A pseudospin-7/2 Bose gas with collision energies 5, 0, 9, 5: bounds for all particle numbers

N bosons share the 8 states of a pseudospin f = 7/2, such as the lowest Landau level of a sphere with 7 vortices. With n_F the number of pairs of total spin F = 1, 3, 5, 7,
H = 5 n₁ + 9 n₅ + 5 n₇.
Bound the ground-state energy E_N for every N, and the energy per pair e = lim 2E_N/N².

Bounds are rounded outwards (lower ones down, upper ones up), and the certificate's constant down. Gaps and percentages come from the printed numbers.

The energy per pair is linear in the fractions x_F of pairs with each F, and any condensate bounds it from above. In one Zeeman state the x_F are squared Clebsch–Gordan coefficients, and the energies are about 5 for |7/2⟩, 6.846 for |5/2⟩, 4.510 for |3/2⟩ and 4.970 for |1/2⟩. The lowest has x = (0, 10/33, 10/39, 63/143). Among all superpositions of two Zeeman states, the following have the two lowest interior minima. The state √p |7/2⟩ + √(1 − p) |−5/2⟩ has 5 p² + (89/13) (1 − p)² + (740/143) p(1 − p), which is 62565/15158 ≤ 4.128 at p = 203/318. The state √p |5/2⟩ + √(1 − p) |1/2⟩ has (89/13) p² + (4975/1001) (1 − p)² + (766/143) p(1 − p), which is at most 4.157 at p = 0.355. Varying all 8 amplitudes gives e ≤ 4.015, with x ≈ (0.154, 0.268, 0.088, 0.490).

For k = 1, …, 7, the rank-k multipole's square, N + 2 Σ R_k(F) n_F with the 6j symbol R_k(F) = 8{7/2 7/2 F; 7/2 7/2 k}, isn't negative. So G_k = Σ R_k(F) x_F ≥ −1/(N − 1), which tends to 0. Minimizing over the x_F under such conditions bounds e from below. Start from e ≥ 0 at x₃ = 1, and each time impose the violated one that gains most. Bounds come from the unrounded minima.
1. G₄ = (253 x₁ − 303 x₃ + 309 x₅ + 49 x₇)/693 is −0.437 there. Imposing G₄ ≥ 0 gives e ≥ 2.724, at x₁ = 303/556 and x₃ = 253/556. In its place, G₁ (which was −0.62) would give 2.215 and G₅ (which was −0.013) would give 0.311.
2. G₁ = (−59 x₁ − 39 x₃ − 3 x₅ + 49 x₇)/63 is −0.792 there. Imposing G₁ ≥ 0 gives e ≥ 3.634, at x₁ ≈ 0.231, x₃ ≈ 0.273 and x₇ ≈ 0.496. In its place, G₃ (which was −0.15) would give 3.344 and G₅ (which was −0.032) would give 2.994.
3. G₅ = (−143 x₁ − 39 x₃ + 1089 x₅ + 49 x₇)/3003 is −0.0065 there. Imposing G₅ ≥ 0 gives e ≥ 3.675, at x₁ = 7/32, x₃ = 49/176, x₅ = 7/416 and x₇ = 139/286.
All 7 now hold. As Σ x_F = 1,
5 x₁ + 9 x₅ + 5 x₇ ≥ 3.6745 + 6.88 G₄ + 0.945 G₁ + 6.35 G₅,
so for every N, 3.6745 N(N − 1) − 14.175 N ≤ 2E_N ≤ 4.015 N(N − 1). This certificate is rounded. The unrounded one, which isn't printed, proves the stronger 3.675.

Unrounded, the best condensate has G₁ ≈ 0.067, G₂ ≈ 0.32, G₃ ≈ 0.12, G₄ ≈ 0.013, G₅ ≈ 0.029, G₆ ≈ 0.099, G₇ ≈ 0.18. With its energy rounded up to 4.015, the excess of 0.3405 over 3.6745 comes from the certificate's terms (multiplier times value in the unrounded state), led by 6.35·0.0292 for G₅ (54%), 6.88·0.0131 for G₄ (26%) and 0.945·0.0667 for G₁ (19%). The other 1% is rounding.

Any q of the bosons have at least the q-particle ground energy, so that energy per pair also bounds e. It can be taken for the plain H, or after subtracting the best multiples of the G_k.
q | levels | e ≥, plain | e ≥, with G_k | gap | time
2 | 4 | 0.000 | 3.675 | 28% | <1 ms
3 | 10 | 2.285 | 3.675 | 28% | 70 ms
4 | 24 | 2.777 | 3.675 | 28% | 0.1 s
6 | 94 | 3.284 | 3.717 | 24% | 0.3 s
8 | 289 | 3.518 | 3.746 | 22% | 0.6 s
Gaps are shares of 21/4 − 4.015, the gain over the mean pair energy. So 3.746 ≤ e ≤ 4.015, with the lower bound from the row q = 8, whose own certificate isn't printed. With the energy capped at that upper bound, the linear program proves that the optimal condensate has 0.099 ≤ x₁ ≤ 0.270 and a spin per boson, √(15.75 G₁), of at most 2.29.

At finite N, the bounds on E_N are:
N | ≥ (same certificate) | ≥ (linear program at this N) | ≤ (diagonalization) | ≤ (condensate)
6 | 12.5 | 31.0 | 49.3 | 60.3
8 | 46.1 | 70.4 | 98.6 | 112.5
9 | 68.4 | 95.5 | 129.2 | 144.6
12 | 157.4 | 192.8 | 244.6 | 265.0
16 | 327.5 | 373.4 | 454.8 | 481.8